Energy bounds for the spin-½ XXZ chain with copper-mean bonds

An infinite chain has spins Sₙ of length ½ (ħ = 1). A bond of type A adds 0.5 (SˣₙSˣₙ₊₁ + SʸₙSʸₙ₊₁) + SᶻₙSᶻₙ₊₁ to H, and one of type B adds SˣₙSˣₙ₊₁ + SʸₙSʸₙ₊₁ + 2 SᶻₙSᶻₙ₊₁. The letters are those of the infinite word that A → ABB, B → A generates. Bound the ground-state energy per site, e.

Bounds are rounded outwards (lower ones down, upper ones up). Gaps come from the printed bounds.

The word begins ABBAAABBABBABBAAABBAAABB. The letter counts transform by [[1, 1], [2, 0]], with leading eigenvalue 2, so A and B have frequencies 1/2 and 1/2. Counting longer words in the substituted ones gives theirs likewise. Share each term equally among the windows of three spins that hold it. H is the sum of the windows' operators, so e is at least the mean of their lowest levels.

bonds | frequency | operator | lowest level
AA | 1/4 | 0.25 (Sˣ₁Sˣ₂ + Sʸ₁Sʸ₂) + 0.5 Sᶻ₁Sᶻ₂ + 0.25 (Sˣ₂Sˣ₃ + Sʸ₂Sʸ₃) + 0.5 Sᶻ₂Sᶻ₃ | −(1 + √3)/8 ≈ −0.3415
AB | 1/4 | 0.25 (Sˣ₁Sˣ₂ + Sʸ₁Sʸ₂) + 0.5 Sᶻ₁Sᶻ₂ + 0.5 (Sˣ₂Sˣ₃ + Sʸ₂Sʸ₃) + Sᶻ₂Sᶻ₃ | −(3 + √33)/16 ≈ −0.5465
BA | 1/4 | 0.5 (Sˣ₁Sˣ₂ + Sʸ₁Sʸ₂) + Sᶻ₁Sᶻ₂ + 0.25 (Sˣ₂Sˣ₃ + Sʸ₂Sʸ₃) + 0.5 Sᶻ₂Sᶻ₃ | −(3 + √33)/16 ≈ −0.5465
BB | 1/4 | 0.5 (Sˣ₁Sˣ₂ + Sʸ₁Sʸ₂) + Sᶻ₁Sᶻ₂ + 0.5 (Sˣ₂Sˣ₃ + Sʸ₂Sʸ₃) + Sᶻ₂Sᶻ₃ | −(1 + √3)/4 ≈ −0.6830

So e ≥ −0.5294.

On four spins equal shares give −0.5525. Shares may depend on the word, if they still add up along the chain. These optimized and rounded ones do better:

bonds | frequency | operator | lowest level
AAA | 1/8 | 0.1 (Sˣ₁Sˣ₂ + Sʸ₁Sʸ₂) + 0.3 Sᶻ₁Sᶻ₂ + 0.3 (Sˣ₂Sˣ₃ + Sʸ₂Sʸ₃) + 0.4 Sᶻ₂Sᶻ₃ + 0.1 (Sˣ₃Sˣ₄ + Sʸ₃Sʸ₄) + 0.3 Sᶻ₃Sᶻ₄ | −0.3417
AAB | 1/8 | 0.1 (Sˣ₁Sˣ₂ + Sʸ₁Sʸ₂) + 0.3 Sᶻ₁Sᶻ₂ + 0.4 (Sˣ₂Sˣ₃ + Sʸ₂Sʸ₃) + 0.6 Sᶻ₂Sᶻ₃ + 0.2 (Sˣ₃Sˣ₄ + Sʸ₃Sʸ₄) + 0.4 Sᶻ₃Sᶻ₄ | −0.4594
ABB | 1/4 | 0.1 Sᶻ₁Sᶻ₂ + 0.4 (Sˣ₂Sˣ₃ + Sʸ₂Sʸ₃) + 0.8 Sᶻ₂Sᶻ₃ + 0.4 (Sˣ₃Sˣ₄ + Sʸ₃Sʸ₄) + 0.8 Sᶻ₃Sᶻ₄ | −0.5665
BAA | 1/8 | 0.2 (Sˣ₁Sˣ₂ + Sʸ₁Sʸ₂) + 0.4 Sᶻ₁Sᶻ₂ + 0.4 (Sˣ₂Sˣ₃ + Sʸ₂Sʸ₃) + 0.6 Sᶻ₂Sᶻ₃ + 0.1 (Sˣ₃Sˣ₄ + Sʸ₃Sʸ₄) + 0.3 Sᶻ₃Sᶻ₄ | −0.4594
BAB | 1/8 | 0.2 (Sˣ₁Sˣ₂ + Sʸ₁Sʸ₂) + 0.4 Sᶻ₁Sᶻ₂ + 0.5 (Sˣ₂Sˣ₃ + Sʸ₂Sʸ₃) + 0.8 Sᶻ₂Sᶻ₃ + 0.2 (Sˣ₃Sˣ₄ + Sʸ₃Sʸ₄) + 0.4 Sᶻ₃Sᶻ₄ | −(4 + √57)/20 ≈ −0.5775
BBA | 1/4 | 0.4 (Sˣ₁Sˣ₂ + Sʸ₁Sʸ₂) + 0.8 Sᶻ₁Sᶻ₂ + 0.4 (Sˣ₂Sˣ₃ + Sʸ₂Sʸ₃) + 0.8 Sᶻ₂Sᶻ₃ + 0.1 Sᶻ₃Sᶻ₄ | −0.5665

So e ≥ −0.5130.

From above, cut the chain into blocks in symmetrized ground states, so that cut bonds average to zero. For example, open blocks have ground energies −0.500 for A, −1.000 for B, −1.093 for AAA, −1.561 for AAB, −1.750 for ABB and −2.045 for BAB. Optimized cuts give e ≤ −0.374 for blocks of up to 2 spins, −0.429 for 4, −0.443 for 6, −0.451 for 8, −0.453 for 10, −0.455 for 12 and −0.457 for 14. With up to six, the main blocks are BBABB (38% of the spins), ABBAA (19%) and AABBA (14%). After 10 substitutions A and B become blocks of 1365 and 683 spins that tile the chain with the frequencies of A and B. On them, matrix-product states of bond dimension 16 have energies of at most −641.26 and −320.82, so the mean energy over the mean length gives e ≤ −0.4697.

In the optimized lower bounds below, each window may pass to the next any operator on their common spins, which can beat the shares printed above. A gap is the distance to −0.4697, as a fraction of |e| ≈ 0.4697.

spins | words | equal shares | gap | optimized | gap | time
3 | 4 | −0.5294 | 13% | −0.5294 | 13% | 0.2 s
4 | 6 | −0.5525 | 18% | −0.513 | 9.2% | 0.4 s
5 | 7 | −0.507 | 7.9% | −0.485 | 3.3% | 0.8 s
6 | 8 | −0.517 | 10% | −0.485 | 3.3% | 2 s
7 | 10 | −0.497 | 5.8% | −0.4777 | 1.7% | 15 s

Hence −0.4777 ≤ e ≤ −0.4697. The lower bound comes from the optimized windows of seven spins in this table, by a separate certificate that is not printed.